Certifying the spin gap of a five-site piece of the square lattice in the extended Hubbard model

The sites, with one orbital each, lie on a square grid:

 1   2   3
 4   5

The five nearest-neighbour bonds are 1–2–3, 4–5, 1–4 and 2–5. The Hamiltonian is H = −t Σ hᵢⱼ + U Σ nᵢ↑nᵢ↓ + V Σ (nᵢ − 1)(nⱼ − 1), where hᵢⱼ = Σσ (c†ᵢσ cⱼσ + h.c.) hops along a bond. Here t = 1, U = 2 and V = 1 on the bonds, so energies are in units of t.

For four electrons in this finite lattice model, E(S) is the lowest energy with total spin S. Which spin lies lowest, and by how much?

Bounds are rounded outwards (lower ones down, upper ones up). Gaps and percentages come from the rounded numbers.

The one-electron levels are ±2.136, ±0.662 and 0, so four free electrons close a shell below a gap of 0.662. Site by site, the frontier orbitals are (0.18, −0.44, −0.66, 0.56, 0.18) at −0.662 and (0.71, 0, 0, 0, −0.71) at 0.

S | multiplets | free electrons | E(S) ≤ (numerical eigenvector)
0 | 50 | −5.60 | −5.134
1 | 45 | −4.93 | −4.433
2 | 5 | −2.14 | −2.135

The trial states suggest Δ = E(1) − E(0) ≈ 0.701, but a positive lower bound on Δ needs a lower bound on E(1) above −5.134. We minimize ⟨H⟩ over moments for which ⟨A†B⟩ is a positive semidefinite matrix, and verify the dual solution in interval arithmetic. The sector enters as ⟨A†Z⟩ = 0 for Z = Σnᵢ − 4 and the total Sᶻ − S and S⁺, which annihilate a multiplet's top state. Operators that lead to an impossible sector are set to annihilate the state. Moments are averaged over the symmetry (1↔5). Rung 0 draws A and B from 1, cᵢσ, nᵢ, nᵢ↑nᵢ↓, cᵢ↑cᵢ↓ and the spins Sᵢ, and each later rung adds a family, all together with adjoints, spin-rotated images and i ↔ j.

rung | added | moments | seconds | E(0) ≥ | E(1) ≥ | Δ ≥ | Δ ≤
0 | – | 56 and 100 | 0.08 | −6.389 | −5.581 | −0.447 | 1.956
1 | nᵢ↓cᵢ↑ on the 5 sites | 76 and 140 | 0.09 | −6.038 | −5.359 | −0.225 | 1.605
2 | c†c and cc on all 10 pairs (the D, Q and G conditions) | 163 and 356 | 0.4 | −5.154 | −4.436 | 0.698 | 0.721
3 | Sᶻᵢcⱼ↑ + S⁻ᵢcⱼ↓ on the 5 bonds | 197 and 424 | 0.7 | −5.154 | −4.436 | 0.698 | 0.721
4 | nᵢcⱼ↑ on the 5 bonds | 252 and 541 | 0.7 | −5.145 | −4.436 | 0.698 | 0.712
5 | c†ⱼ↓cᵢ↑cᵢ↓ on the 5 bonds | 320 and 678 | 0.9 | −5.142 | −4.436 | 0.698 | 0.709
6 | Sᶻᵢcₖ↑ + S⁻ᵢcₖ↓ on the 4 pairs i, k two bonds apart | 373 and 813 | 1.4 | −5.140 | −4.435 | 0.699 | 0.707

Rung 2 is the first to prove Δ > 0, and the last bracket is 1.1% as wide as the expected gap. For the other spins, a certified diagonalization gives E(2) ≥ −2.136. So the ground state is a singlet, and these bounds put every other spin at least 0.699 higher. Here the sectors are small enough for verified Cholesky factorizations of H − E. With the numerical eigenvectors they give −5.1348 ≤ E(0) ≤ −5.1347 and −4.4340 ≤ E(1) ≤ −4.4339, so 0.7007 ≤ Δ ≤ 0.7009. The differences of each rung's two lower bounds, 0.679, 0.718, 0.718, 0.709, 0.706 and 0.705 from rung 1 on, are only estimates. At rung 6, a rotation-invariant mixture with only ⟨S²⟩ ≥ 2 has 373 moments and gives E(1) ≥ −4.488, a loss of 0.053. Keeping Sᶻ = 1 but dropping the condition on S⁺ gives −4.435, with no loss at these digits.

Some uncertified moments at rung 6, beside the symmetry-averaged trial states', are:

moment | S = 0, optimum | S = 0, trial | S = 1, optimum | S = 1, trial
⟨Sᶻ₁⟩ | 0.000 | 0.000 | 0.283 | 0.283
⟨Sᶻ₂⟩ | 0.000 | 0.000 | 0.042 | 0.042
⟨Sᶻ₃⟩ | 0.000 | 0.000 | 0.249 | 0.248
⟨Sᶻ₄⟩ | 0.000 | 0.000 | 0.144 | 0.144
⟨h₁₂⟩ | 0.650 | 0.648 | 0.860 | 0.861
⟨h₁₄⟩ | 1.196 | 1.200 | 0.954 | 0.955
⟨h₂₃⟩ | 1.606 | 1.611 | 1.177 | 1.178
electrons per orbital at −2.136 | 1.962 | 1.964 | 1.964 | 1.965
electrons per orbital at −0.662 | 1.879 | 1.884 | 0.994 | 0.994
electrons per orbital at 0.000 | 0.019 | 0.015 | 0.999 | 1.000
electrons per orbital at 0.662 | 0.109 | 0.108 | 0.029 | 0.028

For other values of V the first rungs give these lower bounds on Δ.

V | E(0) ≤ | E(1) ≤ | difference | rung 1 | rung 2 | rung 3 | rung 4 | rung 5 | rung 6
0 | −4.224 | −3.932 | 0.292 | 0.125 | 0.291 | 0.291 | 0.291 | 0.291 | 0.291
0.25 | −4.367 | −4.037 | 0.330 | 0.025 | 0.329 | 0.329 | 0.329 | 0.329 | 0.329
0.5 | −4.549 | −4.154 | 0.395 | −0.067 | 0.394 | 0.394 | 0.394 | 0.394 | 0.394
2 | −7.971 | −5.209 | 2.762 | 0.643 | 2.755 | 2.755 | 2.755 | 2.756 | 2.758